A colour centre with 17 nuclei, in a field

An electron spin 1/2 has H = 70 Sᶻ + Σ A S·I (model values, MHz) with 1 × ²⁹Si (I = 1/2, A = 40), 6 × ¹³C (I = 1/2, A = 24), 2 × ¹³C (I = 1/2, A = 12), 2 × ¹³C (I = 1/2, A = 10), 3 × ¹³C (I = 1/2, A = 6) and 3 × ¹³C (I = 1/2, A = 5). Bound the lowest energy E at M = Sᶻ + Σ Iᶻ = −5, 0 and 3.

Bounds are rounded outwards (lower ones down, upper ones up), and the pieces' minima and the coefficients in Hψ/ψ are rounded down. Gains and percentages come from the printed bounds.

A star of bonds has no sign problem, so by Perron–Frobenius each group's total spin K is maximal in the lowest state, K = (1/2, 3, 1, 1, 3/2, 3/2). Give each a piece A S·K + βSᶻ − μm, with m = Sᶻ + Kᶻ. These sum to H − μM if Σβ = 70 + 5μ, and then E ≥ μM + the sum of their minima. Their lower Breit–Rabi levels are −A/4 − μm − ½√(A²(K+½)² + 2Aβm + β²), or AK/2 ± β/2 − μm in the stretched states m = ±(K+½). With μ = 0, β = (41, 0, 11, 9, 5, 4) gives E ≥ −38.641 − 48.000 − 15.011 − 12.450 − 9.067 − 7.495 = −130.664 at every M.

Barta's bound is E ≥ min Hψ/ψ for any ψ > 0, with the off-diagonal elements made negative. View a group as 2K qubits with n up, and take ψ = Π zⁿ. To the diagonal energy, flip-flops add −Σ|A|z(2K − n)/2 with the electron up, and −Σ|A|n/(2z) with it down.

M = −5. The basis state Sᶻ = −1/2, Kᶻ = (1/2, 0, −1, −1, −3/2, −3/2) gives E ≤ −(70 + 40×1/2 − 12×1 − 10×1 − 6×3/2 − 5×3/2)/2 = −25.75. With μ = −5 the minima are:
  A = 40, β = −3, at m = 0: −10 − ½√(40² + 3²) ≥ −30.057
  A = 24, β = 30, at m = −3/2: −6 − 7.5 − ½√(84² − 2160 + 30²) ≥ −51.566
  A = 12, β = 5, at m = −1/2: −3 − 2.5 − ½√(18² − 60 + 5²) ≥ −14.000
  A = 10, β = 4, at m = −1/2: −2.5 − 2.5 − ½√(15² − 40 + 4²) ≥ −12.089
  A = 6, β = 5, at m = −1: −1.5 − 5 − ½√(12² − 60 + 5²) ≥ −11.721
  A = 5, β = 4, at m = −1: −1.25 − 5 − ½√(10² − 40 + 4²) ≥ −10.609
So E ≥ −30.057 − 51.566 − 14.000 − 12.089 − 11.721 − 10.609 + 25 = −105.042. With z = (1.01, 0.683, 0.255, 0.204, 0.113, 0.336), Hψ/ψ is at least:
  electron up, Σn = 3: −108.263 + 40.2n₁ + 20.196n₂ + 7.53n₃ + 6.02n₄ + 3.339n₅ + 3.34n₆, least at (0, 0, 0, 0, 3, 0): −98.246
  electron down, Σn = 4: 30.25 − 39.802n₁ − 29.57n₂ − 29.53n₃ − 29.51n₄ − 29.549n₅ − 9.941n₆, least at (1, 3, 0, 0, 0, 0): −98.262
So E ≥ −98.262 by Barta. Diagonalizing 139 states certifies [−69.255, −69.254], with ⟨Kᶻ⟩ ≈ (−0.03, −0.82, −0.65, −0.73, −1.33, −1.38).

M = 0. The basis state Sᶻ = −1/2, Kᶻ = (1/2, 3, 1, −1, −3/2, −3/2) gives E ≤ −(70 + 40×1/2 + 24×3 + 12×1 − 10×1 − 6×3/2 − 5×3/2)/2 = −73.75. With μ = −2 the minima are:
  A = 40, β = 15.4, at m = 0: −10 − ½√(40² + 15.4²) ≥ −31.432
  A = 24, β = 14.9, at m = 3/2: −6 + 3 − ½√(84² + 1072.8 + 14.9²) ≥ −48.692
  A = 12, β = 6.3, at m = −1/2: −3 − 1 − ½√(18² − 75.6 + 6.3²) ≥ −12.487
  A = 10, β = 6.5, at m = 1/2: −2.5 + 1 − ½√(15² + 65 + 6.5²) ≥ −10.614
  A = 6, β = 8.5, at m = 0: −1.5 − ½√(12² + 8.5²) ≥ −8.853
  A = 5, β = 8.4, at m = −1: −1.25 − 2 − ½√(10² − 84 + 8.4²) ≥ −7.902
So E ≥ −31.432 − 48.692 − 12.487 − 10.614 − 8.853 − 7.902 = −119.98. With z = (1.4, 1.4, 1.4, 1, 1, 1), Hψ/ψ is at least:
  electron up, Σn = 8: −202.35 + 48n₁ + 28.8n₂ + 14.4n₃ + 10n₄ + 6n₅ + 5n₆, least at (0, 0, 0, 2, 3, 3): −149.35
  electron down, Σn = 9: 30.25 − 34.286n₁ − 20.572n₂ − 10.286n₃ − 10n₄ − 6n₅ − 5n₆, least at (1, 6, 2, 0, 0, 0): −148.04
So E ≥ −149.35 by Barta. Diagonalizing 524 states certifies [−88.917, −88.916], with ⟨Kᶻ⟩ ≈ (0.31, 1.68, 0.23, 0.04, −0.86, −1.08).

M = 3. The basis state Sᶻ = −1/2, Kᶻ = (1/2, 3, 1, 1, −1/2, −3/2) gives E ≤ −(70 + 40×1/2 + 24×3 + 12×1 + 10×1 − 6×1/2 − 5×3/2)/2 = −86.75. With μ = −1.7 the minima are:
  A = 40, β = 23.8, at m = 0: −10 − ½√(40² + 23.8²) ≥ −33.273
  A = 24, β = 12.5, at m = 1/2: −6 + 0.85 − ½√(84² + 300 + 12.5²) ≥ −48.487
  A = 12, β = 5.3, at m = 1/2: −3 + 0.85 − ½√(18² + 63.6 + 5.3²) ≥ −12.345
  A = 10, β = 5.4, at m = 1/2: −2.5 + 0.85 − ½√(15² + 54 + 5.4²) ≥ −10.428
  A = 6, β = 7.2, at m = 0: −1.5 − ½√(12² + 7.2²) ≥ −8.498
  A = 5, β = 7.3, at m = 0: −1.25 − ½√(10² + 7.3²) ≥ −7.441
So E ≥ −33.273 − 48.487 − 12.345 − 10.428 − 8.498 − 7.441 − 5.1 = −125.572. With z = (1.8, 2, 5.1, 6.3, 11, 3.3), Hψ/ψ is at least:
  electron up, Σn = 11: −458.2 + 56n₁ + 36n₂ + 36.6n₃ + 36.5n₄ + 36n₅ + 10.75n₆, least at (0, 6, 0, 0, 2, 3): −137.95
  electron down, Σn = 12: 30.25 − 31.112n₁ − 18n₂ − 7.177n₃ − 5.794n₄ − 3.273n₅ − 3.258n₆, least at (1, 6, 2, 2, 1, 0): −138.077
So E ≥ −138.077 by Barta. Diagonalizing 341 states certifies [−97.25, −97.24], with ⟨Kᶻ⟩ ≈ (0.41, 2.44, 0.70, 0.61, −0.11, −0.65).

Each bound's distance from the upper end of E's enclosure, relative to that end's gain below the basis state. The last two bounds optimize a log ψ that is quadratic in the n's:
M | gain | pieces | Barta | quadratic, lower | quadratic, upper
−5 | 43.504 | 82% | 67% | −69.47 (0.50%) | −69.253 (<0.01%)
0 | 15.166 | 205% | 398% | −91.47 (17%) | −88.844 (0.47%)
3 | 10.49 | 270% | 389% | −100.63 (32%) | −97.10 (1.3%)